Choosing moments to bound the energy of a seven-site cluster with 17 bonds in the attractive Hubbard model

The seven sites have one orbital each, and the 17 bonds are 1–2–3–4–5–6, 1–3, 1–4, 1–5, 1–6, 2–4, 2–5, 2–6, 2–7, 3–5, 3–6, 3–7 and 4–6. The Hamiltonian is H = −t Σ hᵢⱼ + U Σ nᵢ↑nᵢ↓, where hᵢⱼ = Σσ (c†ᵢσ cⱼσ + h.c.) hops along a bond. Here t = −1 and U = −6, so energies are in units of |t|.

E₀ is the lowest energy of this finite lattice model with six electrons. Which of nine families of constraints raise a lower bound on it most cheaply?

Bounds are rounded outwards (lower ones down, upper ones up). Unless stated otherwise, gaps and percentages come from the printed numbers.

The one-electron levels are −1.789, −1 (four times), 0.653 and 5.136, so six free electrons leave an open shell, with four in the four orbitals at −1, at a total of −7.58. With the interaction, the best determinant found gives E₀ ≤ −21.217984, and a Lanczos vector of spin 0 over 1225 determinants gives E₀ ≤ −22.099394. Their difference, 0.881410, serves as the correlation energy.

A ground state makes the matrix ⟨A†B⟩ positive semidefinite for A, B in any list of operators, and has ⟨A†(Σnᵢ − 6)⟩ = 0, so the least ⟨H⟩ under these conditions is a lower bound. The first list has 1, cᵢσ, nᵢ, nᵢ↑nᵢ↓, cᵢ↑cᵢ↓, the spins Sᵢ and their adjoints. Averaging over spin rotations and the 48 permutations of the sites that preserve H leaves 39 unknown moments, and the bound is −25.577436, which up to rounding is the free value plus U for three pairs. No state has the optimal moments found. They make site 7 empty, single and double with probabilities p₀ = 0.683, p₁ = 0.000 and p₂ = 0.317, for which Cauchy–Schwarz limits √(⟨h₂₇⟩² + ⟨h₃₇⟩²) to √(8p₁)(√p₀ + √p₂) = 0.00, yet they have √(1.133² + 1.133²) = 1.60.

At site 1 the equations of motion are
  [c₁↑, H] = c₂↑ + c₃↑ + c₄↑ + c₅↑ + c₆↑ − 6n₁↓c₁↑,
  [n₁↓c₁↑, H] = −6n₁↓c₁↑ + (n₁↓c₂↑ − S⁻₁c₂↓ + c†₂↓c₁↑c₁↓) + (n₁↓c₃↑ − S⁻₁c₃↓ + c†₃↓c₁↑c₁↓) + (n₁↓c₄↑ − S⁻₁c₄↓ + c†₄↓c₁↑c₁↓) + (n₁↓c₅↑ − S⁻₁c₅↓ + c†₅↓c₁↑c₁↓) + (n₁↓c₆↑ − S⁻₁c₆↓ + c†₆↓c₁↑c₁↓).
They suggest some of these nine candidates, each taken together with adjoints, spin-rotated images and i ↔ j:
- Hubbard operators: nᵢ↓cᵢ↑ on the 7 sites
- bond hops: c†ᵢσ cⱼσ′ on the 17 bonds
- charge-dressed electrons: nᵢcⱼ↑ on the 17 bonds
- pair-dressed holes: c†ⱼ↓cᵢ↑cᵢ↓ on the 17 bonds
- exchange operators: Sᵢ·Sⱼ on the 17 bonds
- distant charge dressings: nᵢcₖ↑ on the 4 pairs i, k two bonds apart
- distant hops: c†ᵢσ cₖσ′ on the 4 pairs i, k two bonds apart
- four-site density matrices: ρ ⪰ 0 on the 31 connected sets of four
- stationarity conditions: ⟨[H, A†B]⟩ = 0, true of any eigenstate, for A and B of the form cᵢ↑ or nᵢ↓cᵢ↑

Each round tries every candidate left. The table gives the share of the remaining gap that it closes, and in brackets the moments that it adds. Of those that close at least 2% and a third of the round's largest share, the best per added moment is kept. A row ends when its family is kept. We stop after six rounds. Figures for sets whose bounds aren't printed use unrounded values.

candidate | round 1 | round 2 | round 3 | round 4 | round 5 | round 6
Hubbard operators | 75% (13)
bond hops | 91% (56) | 72% (50) | 42% (33)
charge-dressed electrons | 26% (58) | 79% (53)
pair-dressed holes | 0% (54) | 25% (63) | 82% (70) | 70% (62) | 47% (59)
exchange operators | 0% (27) | 0% (27) | 0% (27) | 0.1% (49) | 0% (55) | 0% (55)
distant charge dressings | 0% (10) | 0.5% (11) | 20% (12) | 28% (8) | 0.3% (7) | 5% (13)
distant hops | 11% (11) | 0% (9) | 8% (6) | 64% (8)
four-site density matrices | 71% (1296) | 93% (1283) | 90% (1230) | 90% (1197) | 85% (1190) | 91% (1131)
stationarity conditions | 0% (14) | 1% (11) | 7% (11) | 10% (5) | 10% (3) | 18% (3)

round | added | moments | largest block | seconds for the kept set | E₀ ≥ | gap/correlation energy
1 | Hubbard operators | 52 | 6 | 0.05 | −22.964693 | 98%
2 | charge-dressed electrons | 105 | 13 | 0.08 | −22.283254 | 21%
3 | bond hops | 138 | 14 | 0.09 | −22.205499 | 12%
4 | distant hops | 146 | 16 | 0.1 | −22.137700 | 4.3%
5 | pair-dressed holes | 205 | 21 | 0.7 | −22.119848 | 2.3%
6 | four-site density matrices | 1336 | 21 | 4.8 | −22.101333 | 0.22%

The pair-dressed holes work together with the Hubbard operators: they raise the bound by under 0.001 in round 1, but by 0.213 in round 2. Once the charge-dressed electrons are in, the gain from four-site density matrices falls from 0.803 to 0.166. Leaving one family out of the final set multiplies its gap by 4.6 (Hubbard operators), 4.3 (charge-dressed electrons), 1.88 (bond hops), 1.28 (distant hops), 3.0 (pair-dressed holes) and 11 (four-site density matrices).

Here are some uncertified moments of the optima found, beside the symmetry-averaged trial state's. Spin correlations are left out where the energy needn't fix them yet.

moment | round 1 | round 2 | round 6 | trial state
⟨n₁⟩ | 0.873 | 0.772 | 0.796 | 0.796
⟨n₂⟩ | 1.149 | 1.282 | 1.299 | 1.299
⟨n₇⟩ | 0.209 | 0.349 | 0.219 | 0.217
⟨n₁↑n₁↓⟩ | 0.404 | 0.344 | 0.355 | 0.355
⟨n₂↑n₂↓⟩ | 0.524 | 0.573 | 0.586 | 0.586
⟨n₇↑n₇↓⟩ | 0.061 | 0.123 | 0.071 | 0.070
⟨h₁₂⟩ | −0.405 | −0.424 | −0.385 | −0.384
⟨h₁₄⟩ | −0.327 | −0.248 | −0.271 | −0.272
⟨h₂₃⟩ | −0.339 | −0.201 | −0.377 | −0.380
⟨h₂₇⟩ | −0.537 | −0.676 | −0.519 | −0.517
⟨S₁·S₂⟩ | – | – | −0.014 | −0.014
⟨S₁·S₄⟩ | – | – | −0.011 | −0.011
⟨S₂·S₃⟩ | – | – | −0.015 | −0.015
⟨S₂·S₇⟩ | – | – | −0.024 | −0.024

The mean occupations per one-electron orbital, each rounded on its own, are:

level | round 1 | round 2 | round 6 | trial state
−1.789 | 1.377 | 1.639 | 1.403 | 1.398
−1.000 | 1.107 | 1.017 | 1.070 | 1.071
0.653 | 0.160 | 0.206 | 0.213 | 0.213
5.136 | 0.033 | 0.085 | 0.103 | 0.103

With the multipliers checked in interval arithmetic, the families kept give −22.101333 ≤ E₀ ≤ −22.099394. For other values of U, here is the bracket with the first list and Hubbard operators, and the share of it that one more family closes.

U | −8 | −2 | 1 | 2 | 4 | 8 | 16
E₀ ≤ | −27.511 | −11.995 | −7.013 | −6.574 | −6.021 | −5.574 | −5.318
E₀ ≥ | −28.466 | −12.422 | −7.312 | −7.123 | −6.890 | −6.675 | −6.524
bond hops | 73% | 76% | 73% | 67% | 61% | 59% | 57%
charge-dressed electrons | 85% | 63% | 48% | 45% | 49% | 61% | 74%
pair-dressed holes | 27% | 28% | 33% | 21% | 10% | 5% | 2%
exchange operators | 0% | 0% | 0% | 0% | 0% | 0% | 0%
distant charge dressings | 1% | 0.2% | 0.1% | 0.1% | 0.1% | 0.2% | 0.3%
distant hops | 0% | 0% | 0.1% | 0% | 0% | 0% | 0%
four-site density matrices | 95% | 88% | 88% | 87% | 88% | 92% | 96%
stationarity conditions | 1% | 0.1% | 0.2% | 0.2% | 0.2% | 0.2% | 0.1%